Certified correlations of the spin-½ Heisenberg J₁–J₂ chain with four-spin exchange

Each site n ∈ ℤ has a spin Sₙ of length ½ (ħ = 1), and

H = Σₙ [Sₙ·Sₙ₊₁ + 1.5 Sₙ·Sₙ₊₂ + 4 (Sₙ·Sₙ₊₃)(Sₙ₊₁·Sₙ₊₂)].

Bound the mean of O = Sₙ·Sₙ₊₁, averaged over n, in every ground state, and then other correlations.

Bounds are rounded outwards (lower ones down, upper ones up). Widths come from the printed bounds.

The spectrum of O runs from −0.75 to 0.25. A matrix-product state of bond dimension χ = 48 has energy at most U = −0.7381 per site. A ground state of H is a trial state for H + tΣₙO, so if that operator's energy is at least L(t), then t⟨O⟩ ≥ L(t) − U.

For t = 2, that operator is the sum of the translates of

K = 1.085 S₁·S₂ + 0.83 S₂·S₃ + 1.085 S₃·S₄ + 0.75 S₁·S₃ + 0.75 S₂·S₄ + 4 (S₁·S₄)(S₂·S₃).

For total spin 0, with S₁ + S₂ of length 0 or 1, the matrix is [[−351/400, −267√3/400], [−267√3/400, 451/400]]. The sectors of K begin at −1.4053 for total spin 0, −1.4050 for 1 and 1.375 for 2. So ⟨O⟩ ≥ (−1.406 + 0.7381)/2 ≥ −0.334.

For t = −2, take

K = −S₂·S₃ + 0.75 S₁·S₃ + 0.75 S₂·S₄ + 4 (S₁·S₄)(S₂·S₃).

For total spin 1, with S₁ + S₂ and S₁ + S₂ + S₃ of lengths (0, ½), (1, ½) or (1, 3/2), the matrix is [[−1/4, −5√3/24, −√6/24], [−5√3/24, −1/3, −7√2/24], [−√6/24, −7√2/24, −19/24]]. The sectors of K begin at (9 − 6√7)/8 ≈ −0.859 for total spin 0, −1.125 for 1 and 0.375 for 2. So ⟨O⟩ ≤ (−1.125 + 0.7381)/(−2) ≤ 0.194.

Averaged over translations, any state's density matrix on S₁…S₉ has equal marginals on its first and last eight spins. Minimizing the energy over all such matrices, at round values of t picked with hindsight from the optimization below, gives:

t | L(t) | ⟨O⟩
−1 | −0.719 | ≤ −0.019
−0.5 | −0.705 | ≤ −0.066
−0.2 | −0.7441 | ≤ 0.030
1 | −0.977 | ≥ −0.239
2 | −1.213 | ≥ −0.238
5 | −2.099 | ≥ −0.273

With t optimized for each side, and shown rounded, the interval closes as follows. Each row rests on separate certificates, which are not printed. Widths are fractions of the operator's spectral range.

cluster | L(0) | best t (lower, upper) | ⟨O⟩ | width | time
S₁…S₄ | −0.940 | 3.0, −17 | −0.328 to 0.156 | 48% | 0.03 s
S₁…S₅ | −0.880 | 3.8, −11 | −0.297 to 0.136 | 43% | 0.04 s
S₁…S₆ | −0.87501 | 4.3, −11.7 | −0.290 to 0.136 | 43% | 0.06 s
S₁…S₇ | −0.799 | 1.52, −0.76385 | −0.252 to −0.018 | 23% | 0.08 s
S₁…S₈ | −0.799 | 1.43, −0.836 | −0.245 to −0.024 | 22% | 0.1 s
S₁…S₉ | −0.781 | 1.43, −0.41 | −0.235 to −0.068 | 17% | 0.7 s

Without any U, S₁…S₉ allows −0.452 to 0.25; with U = −0.437 (χ = 1), −0.333 to 0.145; with U = −0.623 (χ = 2), −0.286 to 0.094; with U = −0.66899 (χ = 4), −0.270 to 0.041; with U = −0.719 (χ = 8), −0.247 to −0.030.

The same method bounds other means. The last two columns, from the density matrix that gives L(0) and from the trial state, are uncertified.

operator | spectral range | proved on S₁…S₉ | width | at L(0) | trial state
Sₙ·Sₙ₊₁ | 1 | −0.235 to −0.068 | 17% | −0.186 | −0.154
Sₙ·Sₙ₊₂ | 1 | −0.344 to −0.125 | 22% | −0.252 | −0.251
(Sₙ·Sₙ₊₃)(Sₙ₊₁·Sₙ₊₂) | 0.75 | −0.088 to −0.018 | 9.3% | −0.054 | −0.052
Sₙ·Sₙ₊₃ | 1 | −0.053 to 0.237 | 29% | 0.163 | 0.104
Sₙ·Sₙ₊₄ | 1 | −0.149 to 0.126 | 28% | 0.015 | 0.003
Sₙ·Sₙ₊₅ | 1 | −0.392 to 0.013 | 41% | −0.232 | −0.110
Sₙ·Sₙ₊₆ | 1 | −0.174 to 0.223 | 40% | 0.015 | 0.019
Sₙ·Sₙ₊₇ | 1 | −0.134 to 0.221 | 36% | 0.163 | 0.048

The signs of ⟨Sₙ·Sₙ₊₃⟩, ⟨Sₙ·Sₙ₊₄⟩, ⟨Sₙ·Sₙ₊₅⟩, ⟨Sₙ·Sₙ₊₆⟩ and ⟨Sₙ·Sₙ₊₇⟩ stay open.